The order of the low levels of He₂H³⁺ (line, R = 0.8 bohr)

Two electrons move in the continuum around fixed nuclei: He(1), He(2) and H lie on a line in that order, with spacing R, where R = 0.8. In atomic units Ĥ = h₁ + h₂ + 1/r₁₂, with h = −∇²/2 − 2/r_He(1) − 2/r_He(2) − 1/r_H. Energies omit the nuclear repulsion, 2/0.8 + 4/0.8 + 2/1.6 = 8.75. The point group is C∞v, of whose rotations about the z axis only multiples of 45° are used to sort the states. Levels are numbered 1¹Σ⁺, 2¹Σ⁺, … in each sector. How much of their order can be proved?

Bounds are rounded outwards (lower ones down, upper ones up). Gaps come from the printed numbers.

The states of h below −0.61 are counted by the eigenvalues above 1 of its Birman–Schwinger kernel. Expanding that in 1950 Sturmians, with a bound on the rest, shows that eigenvalue number 31 is at most 0.949, so there are only 30: 10×σ + 6×π + 3×δ + φ. Gaussian orbitals |i⟩ approximate those, and 3×σ + 2×π more allow for correlation. Bounds on their residuals prove h ≥ Σ eᵢ|i⟩⟨i| − 0.61(1 − P), where P projects on all 37. These are the main ones used below, with their radius about the centre of charge, their mean inverse distance from each kind of centre (which shows where they sit) and their e:

orbital | √⟨r²⟩ | ⟨1/r_He(1)⟩ | ⟨1/r_He(2)⟩ | ⟨1/r_H⟩ | e
1σ | 0.704 | 1.71 | 2.11 | 1.01 | −5.794
2σ | 1.07 | 1.55 | 1.30 | 1.22 | −3.621
1π | 1.41 | 0.84 | 0.91 | 0.71 | −2.451
3σ | 1.80 | 0.71 | 0.96 | 0.79 | −2.182
4σ | 2.0 | 0.75 | 0.65 | 0.75 | −1.628
5σ | 2.6 | 0.57 | 0.53 | 0.51 | −1.436
2π | 2.2 | 0.56 | 0.56 | 0.57 | −1.412
1δ | 2.5 | 0.48 | 0.49 | 0.45 | −1.279
3π | 3.1 | 0.43 | 0.46 | 0.39 | −1.187
6σ | 3.6 | 0.37 | 0.45 | 0.39 | −1.084

Without repulsion a configuration has its bare energy, the sum of its e. A state with an electron outside P is only known to lie above −5.794 − 0.61 = −6.404, a ceiling on every bound from these orbitals. Bazley's projection restores part of the repulsion: by Cauchy–Schwarz, 1/r₁₂ is at least the operator that is (Q r₁₂ Q)⁻¹ on a set Q of configurations and 0 elsewhere, so that replacement lowers every level. Here Q holds all 1369 products, and the true Ĥ in the same space gives upper bounds (120 s). Each gap is relative to the level's distance below the one-electron ion at −5.792.

level | leading configuration (uncertified) | its bare energy | lower | upper | gap
1¹Σ⁺ | (1σ)² 98% | −5.794 − 5.794 = −11.588 | −10.294 | −10.208 | 1.9%
1³Σ⁺ | 1σ 2σ 99% | −5.794 − 3.621 = −9.415 | −8.600 | −8.582 | 0.65%
2¹Σ⁺ | 1σ 2σ 94% | −5.794 − 3.621 = −9.415 | −8.244 | −8.154 | 3.8%
1³Π | 1σ 1π 97% | −5.794 − 2.451 = −8.245 | −7.531 | −7.511 | 1.2%
1¹Π | 1σ 1π 93% | −5.794 − 2.451 = −8.245 | −7.433 | −7.387 | 2.9%
2³Σ⁺ | 1σ 3σ 96% | −5.794 − 2.182 = −7.976 | −7.375 | −7.362 | 0.83%
3¹Σ⁺ | 1σ 3σ 88% | −5.794 − 2.182 = −7.976 | −7.273 | −7.226 | 3.3%
3³Σ⁺ | 1σ 4σ 84% | −5.794 − 1.628 = −7.422 | −6.882 | −6.860 | 2.1%
4¹Σ⁺ | 1σ 4σ 85% | −5.794 − 1.628 = −7.422 | −6.860 | −6.826 | 3.3%
4³Σ⁺ | 1σ 5σ 85% | −5.794 − 1.436 = −7.230 | −6.782 | −6.765 | 1.7%
5¹Σ⁺ | 1σ 5σ 88% | −5.794 − 1.436 = −7.230 | −6.764 | −6.736 | 3.0%
2³Π | 1σ 2π 92% | −5.794 − 1.412 = −7.206 | −6.723 | −6.705 | 2.0%
2¹Π | 1σ 2π 91% | −5.794 − 1.412 = −7.206 | −6.719 | −6.699 | 2.2%
1³Δ | 1σ 1δ 91% | −5.794 − 1.279 = −7.073 | −6.646 | −6.620 | 3.1%
1¹Δ | 1σ 1δ 91% | −5.794 − 1.279 = −7.073 | −6.645 | −6.617 | 3.4%
3³Π | 1σ 3π 89% | −5.794 − 1.187 = −6.981 | −6.604 | −6.590 | 1.8%
3¹Π | 1σ 3π 81% | −5.794 − 1.187 = −6.981 | −6.581 | −6.555 | 3.4%
5³Σ⁺ | 1σ 6σ 89% | −5.794 − 1.084 = −6.878 | −6.547 | −6.534 | 1.8%

The same calculation puts every other level at −6.523 or above, so exactly 5·1 + 4·2 + 5·3 + 4·6 = 52 states lie lower, counting each level's spin and spatial degeneracy. The proved order is 1¹Σ⁺ < 1³Σ⁺ < 2¹Σ⁺ < 1³Π < 1¹Π < 2³Σ⁺ < 3¹Σ⁺ < {3³Σ⁺, 4¹Σ⁺} < 4³Σ⁺ < 5¹Σ⁺ < {2³Π, 2¹Π} < {1³Δ, 1¹Δ} < 3³Π < 3¹Π < 5³Σ⁺, with overlapping enclosures in braces.

Separate Temple–Lehmann bounds with correlated Gaussians narrow 1¹Σ⁺ to [−10.2150210, −10.2150010], 1³Σ⁺ to [−8.5841031, −8.5840349], 2¹Σ⁺ to [−8.16637, −8.16593] and 1³Π to [−7.514468, −7.514206].

Where one configuration makes up at least half of both a triplet and a singlet of the same symmetry, the best of these enclosures test Hund's rule. The means are those of the pure configuration in each spin:

configuration | levels | ⟨r₁₂⟩ | ⟨1/r₁₂⟩ | singlet − triplet | lower level
1σ 2σ | 1³Σ⁺, 2¹Σ⁺ | 1.35, 0.976 | 0.857, 1.39 | [0.4176649, 0.4181731] | triplet
1σ 1π | 1³Π, 1¹Π | 1.53, 1.37 | 0.767, 0.954 | [0.081206, 0.127468] | triplet
1σ 3σ | 2³Σ⁺, 3¹Σ⁺ | 1.82, 1.77 | 0.645, 0.836 | [0.089, 0.149] | triplet
1σ 4σ | 3³Σ⁺, 4¹Σ⁺ | 1.99, 1.98 | 0.605, 0.671 | [0.000, 0.056] | undecided
1σ 5σ | 4³Σ⁺, 5¹Σ⁺ | 2.49, 2.48 | 0.483, 0.535 | [0.001, 0.046] | triplet
1σ 2π | 2³Π, 2¹Π | 2.19, 2.18 | 0.540, 0.563 | [−0.014, 0.024] | undecided
1σ 1δ | 1³Δ, 1¹Δ | 2.41, 2.40 | 0.485, 0.494 | [−0.025, 0.029] | undecided
1σ 3π | 3³Π, 3¹Π | 3.02, 3.00 | 0.414, 0.460 | [0.009, 0.049] | triplet